Is Seidl's plan optimal for three particles with a Lorentzian repulsion?

On a continuous line, the unit cells from x = 0 to 8 have constant densities ρ = A 0.05, B 0.1, C 0.15, D 0.25, E 0.4, F 0.8, G 0.8, H 0.45. Pairs at distance d repel with w = 6.25/(d² + 6.25). V is the least mean repulsion of any plan, a joint distribution of the 3 positions with density ρ.

Bounds on V are rounded outwards (lower ones down, upper ones up), and percentages come from the printed numbers. Numbers after “at least” are rounded down, and those after “within” up.

With ∫xρ = 16.2 and ∫x²ρ = 95.90, the mean d² of a pair is at most (95.90 − 262.44/3) = 8.42, which would need a fixed centre of mass. As w is falling and convex in d², V ≥ 1.278.

The running totals of ρ are 0.05, 0.15, 0.3, 0.55, 0.95, 1.75, 2.55, 3. Seidl's plan puts particles where they reach t, t + 1 and t + 2, for t uniform in (0, 1), moving linearly through
t | positions | repulsion, at the unrounded positions
0 | 0, 5.06, 6.31 | 1.132
0.05 | 1, 5.13, 6.38 | 1.246
0.15 | 2, 5.25, 6.5 | 1.408
0.3 | 3, 5.44, 6.69 | 1.628
0.55 | 4, 5.75, 7 | 1.881
0.75 | 4.5, 6, 7.44 | 1.904
0.95 | 5, 6.25, 7.89 | 1.928
1 | 5.06, 6.31, 8 | 1.907
Integrating over t gives V ≤ 1.712793. The plan would be optimal if w were convex in d, but w is concave below d ≈ 1.44. The tangent at d = 2.5 stays under w down to 0, and using it on that stretch makes w convex and gives V ≥ 1.649925. The two differ because neighbours come within 1.25.

A plan on cell centres becomes a continuous one, with the same distances, when all particles slide together across their cells. This one gives V ≤ 1.747:
probability | cells | d | repulsion, rounded
0.05 | AFG | 5, 6, 1 | 0.200 + 0.148 + 0.862 = 1.210
0.1 | BFG | 4, 5, 1 | 0.281 + 0.200 + 0.862 = 1.343
0.15 | CFG | 3, 4, 1 | 0.410 + 0.281 + 0.862 = 1.553
0.25 | DGG | 3, 3, 0 | 0.410 + 0.410 + 1.000 = 1.820
0.4 | EFH | 1, 3, 2 | 0.862 + 0.410 + 0.610 = 1.882
0.05 | FFH | 0, 2, 2 | 1.000 + 0.610 + 0.610 = 2.220

For a lower bound, take any plan and round each coordinate up or down at random, independently and without bias, to a mesh of spacing h. That adds a variance of h²/6 on average, so if w″ ≤ κ the repulsion rises by at most κh²/6 for each pair, or κh²/2 in all. Here w″ peaks at d² = 6.25, and κ = 0.08 suffices. Whatever the plan, each cell's weight goes equally to its ends, giving node occupations m. So for any potential u on the nodes, the rounded plan costs at least the mesh bound, Σmu + min(repulsion − Σu), minimized over all their configurations. For h = 1, with an optimal u rounded:
x = 0, 1, 2, 3, 4, 5, 6, 7, 8: m = 0.025, 0.075, 0.125, 0.2, 0.325, 0.6, 0.8, 0.625, 0.225; u = 0, 0.116, 0.297, 0.568, 0.897, 1.297, 1.359, 1.092, 0.692
Rounded down, Σmu is 3.1545 and the minimum is −1.4665, with particles at 5, 5 and 7.

Finer meshes, with upper bounds from sliding plans across cells of side h (the best of which stands for V in gap/V), give
h | nodes | mesh bound | κh²/2, rounded up | V ≥ | V ≤ | gap/V | time
1 | 9 | 1.688 | 0.040 | 1.648 | 1.747 | 5.8% | 0.01 s
1/2 | 17 | 1.7021 | 0.0100 | 1.6921 | 1.7174 | 1.5% | 0.01 s
1/4 | 33 | 1.7065 | 0.0025 | 1.7040 | 1.7107 | 0.39% | 0.02 s
1/8 | 65 | 1.70761 | 0.00063 | 1.70698 | 1.70869 | 0.10% | 0.07 s
1/16 | 129 | 1.70789 | 0.00016 | 1.70773 | 1.70820 | 0.028% | 0.3 s
1/32 | 257 | 1.707993 | 0.000040 | 1.707953 | 1.708052 | 0.0058% | 2 s

In the finest mesh plan, particles come as close as 0.031, and the centre of mass has variance 0.39, against 0.48 in Seidl's. A particle's mean distance to its nearest neighbour, by its cell, is (uncertified)
cell | A | B | C | D | E | F | G | H
Seidl's plan | 4.59 | 3.69 | 2.84 | 2.09 | 1.50 | 1.27 | 1.28 | 1.47
mesh plan | 4.63 | 3.74 | 2.92 | 2.42 | 1.39 | 1.15 | 0.94 | 1.72

The best of these bounds are 1.707953 ≤ V ≤ 1.708052, so Seidl's plan is too high by at least 0.27%. Changing the range in w = s/(d² + s), and taking the better of the mesh h = 1/16 and the bounds from Seidl's plan:
s | V ≥ | V ≤ | Seidl's plan | which is
1 | 0.6568 | 0.6569 | 0.6569 | optimal, as the tangent at d = 1 leaves w unchanged at all its distances
2.25 | 1.08758 | 1.08797 | 1.08797 | within 0.036%, but not proved optimal
16 | 2.2045 | 2.2048 | 2.2337 | too high by at least 1.3%
56.25 | 2.6697 | 2.6700 | 2.6964 | too high by at least 0.98%